A lower bound from overlapping impurity models for a C₁₂H₁₂ hydrocarbon with one heptagon in the Hubbard model

The molecule is C₁₂H₁₂, with the SMILES C=CC1=CC=C(C=C)C(=C)C=C1. Its 12 carbons, numbered in that order, have one π orbital each, and the 12 bonds are 1–2–…–8, 9–10, 11–12, 3–12, 6–9 and 9–11. The Hamiltonian is H = −t Σ hᵢⱼ + U Σ nᵢ↑nᵢ↓, where hᵢⱼ = Σσ (c†ᵢσ cⱼσ + h.c.) hops along a bond. Here t = 1 and U = 2, so energies are in units of t.

We bound E₀, the lowest energy of this finite lattice model with 12 π electrons, by writing H as small impurity models plus free electrons.

Bounds are rounded outwards (lower ones down, upper ones up). Gaps and their percentages come from the printed numbers.

The Hückel levels are −2.254, −1.810, −1.408, −1, −0.818, −0.179, 0.296, 0.722, 1, 1.274, 2.041 and 2.136, so 12 free electrons close a shell below a gap of 0.475. The best determinant found, which breaks spin symmetry with |n↑ − n↓| up to 0.51, gives −8.989 and a Lanczos vector of spin 0 over 853,776 determinants gives E₀ ≤ −9.901. The difference, 0.912, serves as the correlation energy.

Let P be the spin-summed density matrix of free electrons at a temperature τ. For τ = 0.5, the best of seven tried for single atoms, the chemical potential is 0.01 and the occupations, each rounded from its full value, are 1.98, 1.95, 1.89, 1.76, 1.68, 1.18, 0.72, 0.39, 0.24, 0.15 and 0.03 (×2). In P, atom i is tied to just one other orbital, its bath fᵢ ∝ Σ Pᵢⱼcⱼ over j ≠ i. Since 2n↑n↓ = (n − 1)² + (n − 1), we take from H, for each atom, the two-orbital piece (nᵢ − 1)² − vΣσ(c†ᵢσfᵢσ + h.c.) + a(nᵢ − 1) + b(Σσ f†ᵢσfᵢσ − 1), with fᵢ normalized. What remains has no interaction, and the lowest energies of all the parts add up to a lower bound, although the fᵢ overlap. A piece's lowest energy is taken over all electron numbers. Below, fᵢ is row i of 100P, rounded and without its smallest entries; v, a and b are tuned; and the slack is the piece's mean in the trial state less its bound.

atom | fᵢ ∝ | v | a | b | energy ≥ | slack
1 | 67c₂ − 10c₄ − 10c₁₂ | 0.38 | −0.11 | −0.11 | −0.4098 | 0.055
2 | 67c₁ + 48c₃ − 8c₅ − 8c₁₁ | 0.59 | 0 | −0.02 | −0.7817 | 0.046
3 | 50c₄ + 49c₁₂ + 48c₂ − 7c₆ − 7c₉ | 0.53 | −0.17 | −0.15 | −0.6721 | 0.120
4 | 58c₅ + 50c₃ − 10c₁ − 8c₇ − 8c₁₁ − 7c₉ | 0.48 | −0.13 | −0.12 | −0.5825 | 0.099
5 | 58c₄ + 51c₆ − 10c₈ − 8c₂ − 8c₁₀ − 8c₁₂ − 6c₁₁ | 0.53 | −0.1 | −0.11 | −0.6721 | 0.088
6 | 51c₅ + 49c₇ + 43c₉ − 7c₃ − 7c₁₂ | 0.48 | −0.14 | −0.15 | −0.5825 | 0.123
7 | 67c₈ + 49c₆ − 8c₄ − 8c₁₀ − 6c₁₁ | 0.61 | 0.01 | −0.02 | −0.8187 | 0.046
8 | 67c₇ − 10c₅ − 8c₉ | 0.36 | −0.12 | −0.13 | −0.3766 | 0.062
9 | 59c₁₀ + 48c₁₁ + 43c₆ − 8c₈ − 7c₃ − 7c₄ | 0.71 | −0.04 | −0.07 | −1.0057 | 0.077
10 | 59c₉ − 10c₁₂ − 8c₅ − 8c₇ | 0.3 | −0.12 | −0.1 | −0.2811 | 0.077
11 | 59c₁₂ + 48c₉ − 8c₂ − 8c₄ − 6c₅ − 6c₇ | 0.47 | −0.12 | −0.1 | −0.5648 | 0.095
12 | 59c₁₁ + 49c₃ − 10c₁ − 10c₁₀ − 8c₅ − 7c₆ | 0.49 | −0.07 | −0.02 | −0.6007 | 0.071

The 12 pieces add up to at least −7.3483. H's one-body matrix less theirs has eigenvalues e = −0.798, −0.305, −0.033, 0.129, 0.131, 0.133, 0.135, 0.138, 0.209, 0.338, 1.031 and 1.103, and the remainder is Σ e(n − 1) over those orbitals. With 12 electrons Σ e(n − 1) is at least −3.697, so E₀ ≥ −3.697 − 7.3483 = −11.0453. The 12 pieces' slacks add up to 0.959, which is 84% of the 1.1443 between this and the upper bound. The pieces take so much hopping that the gap at the Fermi level shrinks from 0.475 to almost nothing in the remainder.

With P unrounded, τ sets how far the baths reach. A piece can also be a bond with its baths (orthogonalized to it and each other), any one-body terms and tuned shares of U. Each bound is found and verified in about 0.2 s for atoms and 1.0 s for bonds, and gaps are shares of the correlation energy.

τ | neighbours' share of Σ Pᵢⱼ², i ≠ j | E₀ ≥ from 12 atoms | gap | E₀ ≥ from 12 bonds | gap
0.1 | 86% | −11.492 | 174% | −10.381 | 53%
0.2 | 91% | −11.180 | 140% | −10.412 | 56%
0.3 | 93% | −11.035 | 124% | −10.396 | 54%
0.5 | 97% | −11.011 | 122% | −10.331 | 47%
0.7 | 98% | −11.113 | 133% | −10.304 | 44%
1 | 99% | −11.271 | 150% | −10.340 | 48%
2 | 99.9% | −11.491 | 174% | −10.444 | 60%

Without baths, the bounds and gaps are −14.861 (544%) for atoms, −13.025 (343%) for bonds, −11.507 (176%) for triples and −10.689 (86%) for connected sets of four. At best, −10.304 ≤ E₀ ≤ −9.901. At other U, the best of those temperatures give:

U | best determinant | E₀ ≤ | τ | E₀ ≥ from atoms | gap | τ | E₀ ≥ from bonds | gap
0.5 | −13.429 | −13.490 | 0.1 | −13.645 | 254% | 0.1 | −13.536 | 75%
1 | −11.923 | −12.168 | 0.2 | −12.647 | 196% | 0.1 | −12.310 | 58%
4 | −5.262 | −6.767 | 1 | −8.521 | 117% | 1 | −7.333 | 38%
8 | −2.722 | −3.867 | 2 | −5.448 | 138% | 2 | −4.321 | 40%